Two qubits with XX coupling, and two modes with longitudinal and transverse coupling

With Pauli matrices X, Y, Z and untruncated oscillators a and b, in units of a's quantum,
H = Z₁ + Z₂ − 0.25X₁X₂ + a†a + 1.5b†b + 0.5Z₁(a + a†) + 0.3(X₁ − X₂)(b + b†).
Bound the ground energy E from below, by sums of squares and by constraints on the ground state's moments.

Bounds are rounded outwards (lower ones down, upper ones up). Gaps and percentages come from the printed numbers, unless stated otherwise.

H is real and commutes with Z₁Z₂(−1)^(b†b). A Ritz state with up to 8 quanta gives E ≤ −2.30366315, which is S ≈ 0.288 below the uncoupled level at −2.016. Dropping the squares A†A with A = 0.5Z₁ + a and 1.5A†A with A = 0.2(X₁ − X₂) + b leaves −0.37 + Z₁ + Z₂ − 0.13X₁X₂, so E ≥ −2.3743, a gap of 0.25 S.

Any other squares A†A may be dropped too, if what remains acts on the qubits alone. Letting A combine a, a†, b, b† and qubit operators of the same symmetry gives −2.3081, closing 94% of that gap. Further terms in A, the best pair first, with the runners-up in brackets:
iY₁b and iY₁b†: −2.30452, 99% closed (in their place, the pair with iY₁a would reach about −2.30452 and that with X₁b −2.30470).
Z₁a and Z₁a†: −2.30383, 99.8% closed (in their place, the pair with Z₁Z₂a would reach about −2.30396 and that with Z₂a −2.30415).

Pruned and rounded, such a certificate is H = R + Σ Qᵢⱼvᵢ†vⱼ, with Q positive semidefinite and given by its lower triangle:
v = (1, Z₁, iY₁X₂, Y₁Y₂, a, a†, Z₁a, iY₁b, iY₁b†),
Q = [0.494; 0.5, 0.77; −0.049, −0.125, 0.526; 0, −0.048, 0.5, 0.492; −0.004, 0.491, −0.018, 0.014, 0.997; 0.004, 0.009, −0.018, −0.014, 0, 0.002; 0, 0, 0, 0, 0, 0, 0.001; 0.069, 0.203, −0.212, −0.08, 0.002, 0.041, 0, 1.474; 0.069, 0.097, −0.088, −0.08, 0.041, 0.002, 0, 0, 0.026].
Expanding reproduces H's terms with oscillators, for example:
Z₁a: 0.491 + 0.009 = 0.5
X₁b: 0.203 + 0.097 = 0.3
X₂b: −0.212 − 0.088 = −0.3
a†a: 0.997 + 0.002 + 0.001 = 1
b†b: 1.474 + 0.026 = 1.5
a: −0.004 + 0.004 = 0
iY₁b: 0.069 − 0.069 = 0
iY₂b: −0.08 + 0.08 = 0
iY₁X₂a: 0.018 − 0.018 = 0
Y₁Y₂a: 0.014 − 0.014 = 0
What remains is R = −2.31, so E ≥ −2.31. This short version closes 91% of the first gap.

Allowing every A that is linear in the oscillators is the same as minimizing ⟨H⟩ over moments of degree 2 with all ⟨A†A⟩ ≥ 0, and gives −2.303680. An eigenstate also has ⟨[H, O]⟩ = 0, which that optimum violates. Of the most violated cases, these four gain most, with shares from unrounded bounds:
[H, X₁X₂a] = 0.5iY₁X₂ − X₁X₂a + 2i(X₁Y₂a + Y₁X₂a) + i(Y₁X₂a² + Y₁X₂a†a) has the mean −6.0e-4. Imposed alone, it closes under 1% of what is left.
[H, Y₁Y₂a] = −0.5iX₁Y₂ − 2i(X₁Y₂a + Y₁X₂a) − Y₁Y₂a − i(X₁Y₂a² + X₁Y₂a†a) − 0.6i(Y₁Z₂ab + Y₁Z₂b†a − Z₁Y₂ab − Z₁Y₂b†a) has the mean 6.1e-4. Imposed alone, it closes under 1% of what is left.
[H, Z₁Z₂a] = −0.5Z₂ − Z₁Z₂a − 0.6i(Y₁Z₂ab + Y₁Z₂b†a − Z₁Y₂ab − Z₁Y₂b†a) has the mean −2.0e-4. Imposed alone, it closes under 1% of what is left.
[H, iX₁Y₂a] = −0.5Y₁Y₂ + 0.5Z₂a + 2(X₁X₂a − Y₁Y₂a) − iX₁Y₂a − Y₁Y₂a² − Y₁Y₂a†a + 0.6(X₁Z₂ab + X₁Z₂b†a) has the mean 6.2e-4. Imposed alone, it closes under 1% of what is left.
A ground state has ⟨O†[H, O]⟩ ≥ 0 as well, since O cannot lower its energy. The cases that limit the fourth moments are
O = a²: ⟨Z₁a†²a + 2a†²a²⟩ ≤ 0.
O = ab: ⟨0.3(X₁a†b†a − X₂a†b†a) + 0.5Z₁a†b†b + 2.5a†b†ab⟩ ≤ 0.
O = b²: ⟨0.6(X₁b†²b − X₂b†²b) + 3b†²b²⟩ ≤ 0.

In the table O runs over the products whose commutator fits the degree, and ⟨Oᵢ†[H, Oⱼ]⟩ is a positive matrix.
constraints | moments | lower bound | gap/S | time
degree 2: squares | 65 | −2.303680 | 5.9e-5 | 20 ms
and [H, O] | 65 | −2.3036688 | 2.0e-5 | 20 ms
and O†[H, O] | 65 | −2.3036688 | 2.0e-5 | 40 ms
degree 4: squares alone | 291 | −2.303680 | 5.9e-5 | 0.4 s
and O†[H, O] for O = a², ab, b² | 291 | −2.30366355 | 1.4e-6 | 0.2 s
and [H, O] | 291 | −2.30366325 | 3.5e-7 | 0.3 s
and O†[H, O] | 291 | −2.30366316* | 3.5e-8 | 0.7 s
*Proved, but the solver was too inaccurate to tell whether these constraints give more.
Squares of degree 4 alone gain nothing, as their quartic terms cannot cancel. The solver's residuals are bounded with the ground state's ‖aᵏψ‖ ≤ 0.5ᵏ and ‖bᵏψ‖ ≤ 0.4ᵏ, which follow from taking those powers for O. Maximizing ⟨H⟩ under the last row's constraints gives E ≤ −2.3036631 with no trial state.

With ⟨H⟩ held below the Ritz bound, the sixth row encloses these moments of the equal mixture of ground states:
moment | first row's optimum (uncertified) | proved
⟨Z₁⟩ | −0.988 | [−0.9879, −0.9878]
⟨Z₂⟩ | −0.984 | [−0.9838, −0.9837]
⟨X₁X₂⟩ | 0.073 | [0.0732, 0.0733]
⟨Z₁a⟩ | −0.490 | [−0.4902, −0.4901]
⟨X₁b⟩ | −0.063 | [−0.0627, −0.0626]
⟨X₂b⟩ | 0.079 | [0.0788, 0.0789]
⟨a²⟩ | 0.245 | [0.2450, 0.2451]
⟨a†a⟩ | 0.244 | [0.2441, 0.2442]
⟨b†b⟩ | 0.011 | [0.0113, 0.0114]